An electron and a repulsive charge in a hard sphere with a cubic field and a trigonal field

In atomic units and without spin, H = ½p² + 1/r + 0.01(x⁴ + y⁴ + z⁴ − 3x²y² − 3y²z² − 3z²x²) + 0.1(x³ − 3xy²) in the continuum ball r < 3, with ψ = 0 at its wall. Enclose E, the lowest level with even parity in y and odd parity in z. Levels are counted within that sector.

Bounds are rounded outwards (lower ones and floors down, upper ones up). Gaps come from the printed numbers.

Split off U = 0.01(x⁴ + y⁴ + z⁴ − 3x²y² − 3y²z² − 3z²x²) + 0.1(x³ − 3xy²), which is at least −0.54 − 2.7 = −3.24 in the ball. The rest separates, and local energies bound its first levels:
level | orbital (m) | at least | with U = −3.24
1 | 2p (0) | 1.720 | −1.520
2 | 3d (1) | 2.382 | −0.858
3 | 4f (0) | 3.214 | −0.026
4 | 4f (2) | 3.214 | −0.026
5 | 3p (0) | 4.083 | 0.843
6 | 5g (1) | 4.197 | 0.957
7 | 5g (3) | 4.197 | 0.957
8 | 4d (1) | 5.267 | 2.027
9 | 6h (0) | 5.324 | 2.084
10 | 6h (2) | 5.324 | 2.084
11 | 6h (4) | 5.324 | 2.084
12 | 7i (1) | 6.588 | 3.348

Try f = r(3 − r)Y(1, 0), where Y(ℓ, m) are normalized spherical harmonics with Condon–Shortley signs, taken real and going as cos mφ.
  (x⁴ + y⁴ + z⁴ − 3x²y² − 3y²z² − 3z²x²)Y(1, 0) = r⁴[(4√21/63)Y(3, 0) + (√1155/231)Y(5, 4) + (5√33/99)Y(5, 0)], and ⟨r⁴⟩ = 189/11.
  (x³ − 3xy²)Y(1, 0) = r³[−(2√210/105)Y(4, 3)], and ⟨r³⟩ = 63/8.
With ⟨½p²⟩ = 7/6 and ⟨1/r⟩ = 7/12, E ≤ 7/6 + 7/12 ≤ 1.750, and the variance is 0.4287. Temple's bound E ≥ ⟨H⟩ − variance/(ρ − ⟨H⟩) needs a floor ρ under level 2 but above ⟨H⟩, and −0.858 is too low.

To raise it, replace U by sU − 3.24(1 − s), so that every level rises with s. A floor ρ for one level then stays valid at larger s. There, each negative root of (H − ρ)v = μ(H − ρ)²v in a basis gives a floor ρ + 1/μ for one of the levels below (Lehmann). With 308 polynomials, and each s chosen beforehand from their Ritz values:
s | floor used | new floors, from level 1 | seconds, given the matrices
0.35 | 3.348 for level 12 | −0.389, 0.252, 1.102, 1.104, 1.946, 2.084, 2.115, 3.105, 3.212, 3.222, 3.253 | 0.03
0.6 | 3.105 for level 8 | 0.414, 1.031, 1.887, 1.907, 2.722, 2.876, 2.960 | 0.03
0.8 | 2.722 for level 5 | 1.053, 1.646, 2.500, 2.549 | 0.02
1 | 2.500 for level 3 | 1.689, 2.254 | 0.03
With ρ = 2.254 as the floor for level 2, the single function f gives E ≥ 1.7500 − 0.4287/0.504 ≥ 0.89. Four orthogonal functions, each normalized, do better:
function | row of H | row of H² | coefficient
r(3 − r)Y(1, 0) | 1.7500, 0.0626, −0.2607, 0 | 3.4912, 0.2693, −1.7741, −0.6607 | 30
r³(3 − r)Y(3, 0) | 0.0626, 3.5673, 0.4447, 0.1124 | 0.2693, 17.5668, 4.2241, 3.2335 | −1
r⁴(3 − r)Y(4, 3) | −0.2607, 0.4447, 4.7023, 1.8514 | −1.7741, 4.2241, 33.1450, 54.3591 | 3
r⁴(3 − r)(r − 33/14)Y(4, 3) | 0, 0.1124, 1.8514, 10.3946 | −0.6607, 3.2335, 54.3591, 210.7411 | −1
That mixture has ⟨H⟩ ≈ 1567.0488/911 ≈ 1.7201, ⟨H²⟩ ≈ 3027.8067/911 ≈ 3.3236 and variance 0.365, so 1.03 ≤ E ≤ 1.73.

Lehmann's lower bound is Temple's for the best mixture. Here it and Ritz's upper bound use polynomials in r, x, y and z that vanish at the wall, and Δ ≈ 0.565 is the distance to level 2.
degree | functions | Lehmann from 2.254 | Ritz | gap/Δ | seconds, given the matrices
2 | 1 | 0.89 | 1.76 | 1.5 | 0.003
3 | 3 | 1.22 | 1.75 | 0.94 | 0.004
4 | 7 | 1.58 | 1.72 | 0.25 | 0.003
5 | 13 | 1.625 | 1.696 | 0.13 | 0.003
6 | 22 | 1.6832 | 1.6904 | 0.013 | 0.003
8 | 50 | 1.6880 | 1.6899 | 0.0034 | 0.005
10 | 95 | 1.689666 | 1.689709 | 7.6e-5 | 0.007
12 | 161 | 1.6897031 | 1.6897071 | 7.1e-6 | 0.01
15 | 308 | 1.689706955 | 1.689706981 | 4.6e-8 | 0.05
The first floor, −0.858, is below E itself.

The best function has ⟨x⁴ + y⁴ + z⁴ − 3x²y² − 3y²z² − 3z²x²⟩ ≈ −0.926 (f has 0) and ⟨x³ − 3xy²⟩ ≈ −0.583 (f has 0), and its largest weights are 0.9843 on Y(1, 0), 0.0117 on Y(4, 3), 0.0037 on Y(3, 0), 1.1e-4 on Y(2, 1) and 1.1e-4 on Y(5, 4) (uncertified).

Scaling the applied fields:
factor | steps in s | level 2's floor before | after | lower | upper
0.1 | 1 | 2.058 | 2.378 | 1.72024 | 1.72025
0.3 | 2 | 1.410 | 2.363 | 1.71803 | 1.71804
0.7 | 3 | 0.114 | 2.311 | 1.70619 | 1.70621
1 | 4 | −0.858 | 2.254 | 1.68970 | 1.68971
At factor 1.3 no bound was found.